A moment bootstrap for the Hubbard model on the square tube at n = 1

Spin-½ electrons move on an infinite one-dimensional lattice with sites A, B, C and D in each cell. Each cell's bonds, with the far end's cell offset in brackets, are of two types:
  α (legs): A–A(1), B–B(1), C–C(1), D–D(1), with t = 1
  β (rungs): A–B, A–D, B–C, C–D, with t = 1.5
Each site has four bonds.

  H = −Σ_bonds t T_ij + Σ_sites (U/2) q_i²,

with T_ij = Σ_σ (c†_iσ c_jσ + h.c.) and q_i = n_i − 1. Here U = 4. There is n = 1 electron per site, and e is the ground-state energy per site. Which families of operators raise the lower bound on e most?

Bounds on e are rounded outwards (lower ones down, upper ones up). Gaps and percentages come from the rounded bounds.

For any operators O_a, the matrix ⟨O_a† O_b⟩ is positive semidefinite. The expectation values (moments) of a ground state averaged over the symmetries of H, particle–hole included, obey this. So the least energy of all symmetric moments that do, and that have the given density, is a lower bound, which a sum of squares certifies. Sites are named by position, so B1 is site B of cell 1. The equation of motion
  [c↑(A1), H] = −[c↑(A0) + c↑(A2)] + 4(n↓(A1) − ½) c↑(A1) − 1.5 [c↑(B1) + c↑(D1)]
suggests which O to try.

Positive density matrices on single bonds, kept throughout, give e ≥ −4.0991. At that optimum the amplitudes g = ⟨c†_i↑ c_j↑⟩ around a site have Σg² = 4 × 0.4903² ≈ 0.962, above Pauli's limit ⟨n↑⟩(1 − ⟨n↑⟩) = 0.500 × 0.500 ≈ 0.250. Operators are taken from windows: those of radius 0 to 2, counted in bonds, around the sites A0 B0 C0 D0 A1 hold 5, 13 and 21 sites. Taking as O every c_i and c†_i in the largest window gives −2.0327. That optimum has Σg² = 2 × 0.167² + 2 × 0.250² ≈ 0.181. The site is empty, spin up, spin down or doubly occupied with probabilities 0.033, 0.467, 0.467 and 0.033, for which Cauchy–Schwarz allows 0.467(√0.033 + √0.033)² ≈ 0.062, so no state has these moments. Adding b_iσ = (2n_i,−σ − 1)c_iσ gives −1.4468. With windows of radius 0, 1 and 2 this bound is −2.0812, −1.4708 and −1.4468.

Upper bounds come from trial states. Uncorrelated sites, filled at random so as to minimize just the on-site terms, have energy 0. A Hartree–Fock state in a doubled cell (local spins up to 0.26, hardly any net spin) gives e ≤ −1.1915. Matrix-product states of bond dimension 16, 40 and 100 give e ≤ −1.1357, −1.2443 and −1.2839. A gap is the distance from a lower bound to −1.2839, relative to the energy 1.2839 gained over the uncorrelated sites.

Each round now tries every remaining family and keeps the best. One-site operators fill the window of radius 2, and the others that of radius 1, which has 21 bonds. Here a pair i, j is a bond; a triple i, j, k is any three connected sites; l is two bonds from i; S is the spin. Adjoints and all spin components are included. The 4-site ρ is the density matrix of the sites A0 B0 A1 B1. Trials above a size limit were skipped. Each entry is the rise of the rounded lower bound, in percent of the distance 0.1629 from −1.4468 to the upper bound, and 0 stands for anything under 0.05.
family | new moments at first | round 1 | round 2 | round 3 | round 4 | round 5 | round 6
{n_i, n_i², S_i, c†_i c_j} | 147 | 0 | 0 | 0 | 0.1 | 0.2 | 0.2
{c_i c_i, c_i c_j} | 59 | 0 | 0 | 0 | 0 | 0 | 0
q_i c_j | 74 | 8.2 | 0.7 | 1.2 | 0.5 | kept | kept
S_i c_j | 102 | 33.6 | kept | kept | kept | kept | kept
c†_i c_j c_j | 73 | 2.1 | 0.2 | 0.4 | 0.3 | not tried | not tried
S_i S_j | 59 | 0 | 0 | 0 | 0 | 0 | 0
q_i q_j | 24 | 0 | 0 | 0 | 0 | 0 | 0
S_i b_j | 102 | 10.3 | 4.8 | 8.5 | kept | kept | kept
q_i q_j c_k | 669 | 0 | 0 | not tried | not tried | not tried | not tried
c_i c_j c_k | 284 | 0 | 0 | 0 | 0 | 0 | 0
c†_i c_l | 171 | 0 | 0 | 0 | 0 | 0 | 0
S_i c_l | 217 | 16.5 | 8.8 | kept | kept | kept | kept
4-site ρ | 160 | 0 | 0.4 | 0.2 | 0.2 | 0.2 | kept
Most of what q_i c_j offered in round 1 is also supplied by S_i c_j.

In the ladder each row adds to those above it. The last columns are some uncertified means at one optimum. Sums and limits use their unrounded values.
added | moments | largest matrix | seconds for this solve alone | lower bound | gap | q_i² | T_ij on α | T_ij on β | S_i·S_j on α | S_i·S_j on β | Σg² | its Cauchy–Schwarz limit
bonds only | 13 | 4 | <0.1 | −4.0991 | 219% | 0.402 | 1.961 | 1.961 | −0.449 | −0.449 | 0.962 | 0.240
c_i | 20 | 21 | <0.1 | −2.0327 | 58% | 0.067 | 0.667 | 1.000 | −0.528 | −0.700 | 0.181 | 0.062
b_i | 35 | 42 | <0.1 | −1.4468 | 13% | 0.250 | 0.592 | 0.903 | −0.313 | −0.389 | 0.146 | 0.187
S_i c_j | 137 | 84 | 0.1 | −1.3920 | 8.4% | 0.295 | 0.611 | 0.914 | −0.105 | −0.191 | 0.151 | 0.208
S_i c_l | 447 | 142 | 0.8 | −1.3777 | 7.3% | 0.304 | 0.618 | 0.912 | −0.088 | −0.170 | 0.152 | 0.212
S_i b_j | 754 | 184 | 2 | −1.3639 | 6.2% | 0.313 | 0.620 | 0.913 | −0.094 | −0.179 | 0.152 | 0.215
q_i c_j | 973 | 226 | 4 | −1.3631 | 6.2% | 0.313 | 0.619 | 0.914 | −0.093 | −0.178 | 0.152 | 0.215
4-site ρ | 1097 | 226 | 4 | −1.3627 | 6.1% | 0.314 | 0.619 | 0.914 | −0.093 | −0.177 | 0.152 | 0.215
{n_i, n_i², S_i, c†_i c_j} | 1215 | 226 | 4 | −1.3623 | 6.1% | 0.314 | 0.619 | 0.914 | −0.093 | −0.177 | 0.152 | 0.215
A spin with four neighbours has Σ_j S_i·S_j ≥ −1.5. In the row 'b_i', a site holds a spin with probability 0.750, which allows −1.125, yet the sum is −1.404. The later rows respect this to 0.01.

From the bound −1.3623 after round 6, leaving out c_i costs 0.2168; b_i costs 0.0972; S_i c_l costs 0.0197; S_i b_j costs 0.0127; S_i c_j costs 0.0116; q_i c_j costs 0.0010; 4-site ρ costs 0.0004; {n_i, n_i², S_i, c†_i c_j} costs 0.0004.

The gap 0.0784 of the best bound splits among the terms of H by the difference of their uncertified means:
term | coefficient per site | mean in the bound | in the best trial state | part of the gap
q_i² | 2 | 0.3137 | 0.3223 | 0.017
T_ij on α bonds | −1 | 0.6192 | 0.5490 | 0.070
T_ij on β bonds | −1.5 | 0.9136 | 0.9197 | −0.009

Result: −1.3623 ≤ e ≤ −1.2839, a gap of 6.1%. The best mean-field energy found, −1.1915, is too high by 0.0924 to 0.1708.